How a potential on C6 polarizes the rest of arsabenzene

Arsabenzene, C₅H₅As, is the planar ring As–CH–CH–CH–CH–CH, numbered 1 to 6 in that order. The ring atoms lie on a circle in the yz plane, with z pointing from its centre to As1 and numbers increasing from +z towards +y, and outside bonds are radial. Its bonds, and their symmetric copies, are As1–C2 = 1.86, C2–C3 = 1.40, C3–C4 = 1.40 and C–H = 1.09 Å. Ĥ is the Coulomb Hamiltonian of 6 π electrons (62 more are frozen) in 6 orbitals: π₁² π₂² π₃² of Hartree–Fock (RHF) in cc-pVDZ, and the 3 virtual π combinations closest to the STO-3G space. Its rounded integrals define a finite-basis problem, not the continuum one. Energies are in Eh, with totals counted from E(RHF) = −2426.394 Eh. The Fock levels are π₁ −0.483 (25% on C4), π₂ −0.356 (27% each on C2 and C6), π₃ −0.303 (43% on As1), π₄ 0.138 (44% on As1), π₅ 0.225 (27% each on C3 and C5) and π₆ 0.410 (28% on C4). Percentages are uncertified weights of orbitals on atoms and, below, of vectors in excitations i → a of the RHF determinant (only the largest are listed).

ψ is the lowest of 95 ¹A₁ states (in C₂v), with energy E₀. Let O_b be the number of π electrons on atom b, in Löwdin-orthogonalized projections of the valence STO-3G functions. Adding −εO_a to Ĥ, where a is C6, changes ⟨O_b⟩ by εR_b to first order. Bound R_b, first when b is C2. Bounds are rounded outwards. Widths are taken from the printed bounds; other table entries, intermediate steps and diagnostics use unrounded values.

As an exception, the self-response's ratio to the uncoupled one comes from the printed numbers. Its range is rounded outwards.

R_b = 2⟨f|K⁻¹|g⟩, where K = Ĥ − E₀, and f and g are the parts of O_aψ and O_bψ orthogonal to ψ. An untimed diagonalization, then verified, supplies ψ and the gap in K ⪰ Δ for each symmetry in which f has a part:
symmetry | states | lowest state | Δ | f consists of | ‖f‖ | ‖g‖ | ⟨f, g⟩
¹A₁ | 94 | 53% π₃ → π₄ | 0.294 | 46% π₂ → π₅ and 14% π₃ → π₄ | 0.4215 | 0.4215 | 0.1777
¹B₂ | 80 | 41% π₂ → π₄ | 0.207 | 28% π₂ → π₄ and 24% π₂ → π₆ | 0.4141 | 0.4141 | −0.1715

For any x and y, with residuals r = f − Kx and s = g − Ky, J = ⟨f, y⟩ + ⟨x, s⟩ is off by ⟨r|K⁻¹|s⟩. As ‖2K⁻¹ − 1/Δ‖ ≤ 1/Δ, R_b lies in 2J + (⟨r, s⟩ ± ‖r‖‖s‖)/Δ, summed over symmetries (Barnsley–Robinson). With x = y = 0 this is (0.1777 ± 0.4215×0.4215)/0.294 + (−0.1715 ± 0.4141×0.4141)/0.207 ≈ [−1.66, 1.21]. Taking x = f/ω, with f's mean excitation energy ω = 0.441 and 0.460, and y likewise, gives 0.0599 + (0.01118 ± 0.1057×0.1057)/0.294 + (−0.006997 ± 0.08365×0.08365)/0.207 ≈ [−0.01, 0.14]. Later rows make J stationary in larger spaces: the span of O_cψ over all atoms c, or excitations of the determinant. Widths are relative to the uncertified R_b = 0.0782.
x and y | dimension | ms | 2J | centre shift | ± | R_b | relative width | R_a
x = y = 0 | 0 | 1 | 0 | −0.224 | 1.433 | [−1.66, 1.21] | 3670% | [0.00, 2.87]
x ∝ f, y ∝ g | 2 | 1 | 0.06 | 0.004 | 0.072 | [−0.01, 0.14] | 192% | [1.55, 1.70]
span of all O_cψ | 5 | 2 | 0.0528 | 0.02 | 0.0466 | [0.026, 0.120] | 120% | [1.582, 1.676]
singles | 9 | 1 | 0.116 | −0.151 | 0.547 | [−0.59, 0.52] | 1420% | [1.38, 2.48]
up to doubles | 54 | 1 | 0.089 | −0.083 | 0.411 | [−0.41, 0.42] | 1060% | [1.44, 2.27]
up to triples | 119 | 2 | 0.0797 | −0.0089 | 0.0233 | [0.047, 0.095] | 61% | [1.621, 1.669]
up to quadruples | 164 | 2 | 0.0783 | −0.0024 | 0.0119 | [0.064, 0.088] | 31% | [1.624, 1.649]

2J is no bound off the diagonal: it is too high in the row 'singles' and too low in 'x ∝ f, y ∝ g'. Pooling the symmetries, with one gap and total norms, would make the doubles' interval 1.2 times as wide. The 5 vectors made from the correlated ψ give an interval 8.8 times narrower than the 54 excitations of the determinant.

For all atoms, beside the uncertified sum over uncoupled RHF orbitals:
b | bonds from C6 | ⟨f, g⟩ | uncoupled | x ∝ f, y ∝ g | span of all O_cψ | up to quadruples | first of all the trial spaces to fix the sign
C6 | 0 | 0.3492 | 1.684 | [1.55, 1.70] | [1.582, 1.676] | [1.624, 1.649] | x ∝ f, y ∝ g
As1 | 1 | −0.1514 | −0.803 | [−0.90, −0.78] | [−0.899, −0.803] | [−0.864, −0.851] | x ∝ f, y ∝ g
C5 | 1 | −0.1858 | −0.655 | [−0.81, −0.67] | [−0.785, −0.685] | [−0.753, −0.732] | x ∝ f, y ∝ g
C2 | 2 | 0.0062 | −0.008 | [−0.01, 0.14] | [0.026, 0.120] | [0.064, 0.088] | span of all O_cψ
C4 | 2 | 0.0065 | 0.046 | [0.04, 0.16] | [0.061, 0.157] | [0.109, 0.121] | x ∝ f, y ∝ g
C3 | 3 | −0.0247 | −0.264 | [−0.29, −0.15] | [−0.275, −0.175] | [−0.238, −0.216] | x ∝ f, y ∝ g

The signs provably alternate with the number of bonds. The uncoupled estimate has the wrong sign at C2. By the best bounds on R_a, the self-response is 0.96 to 0.98 times the uncoupled one.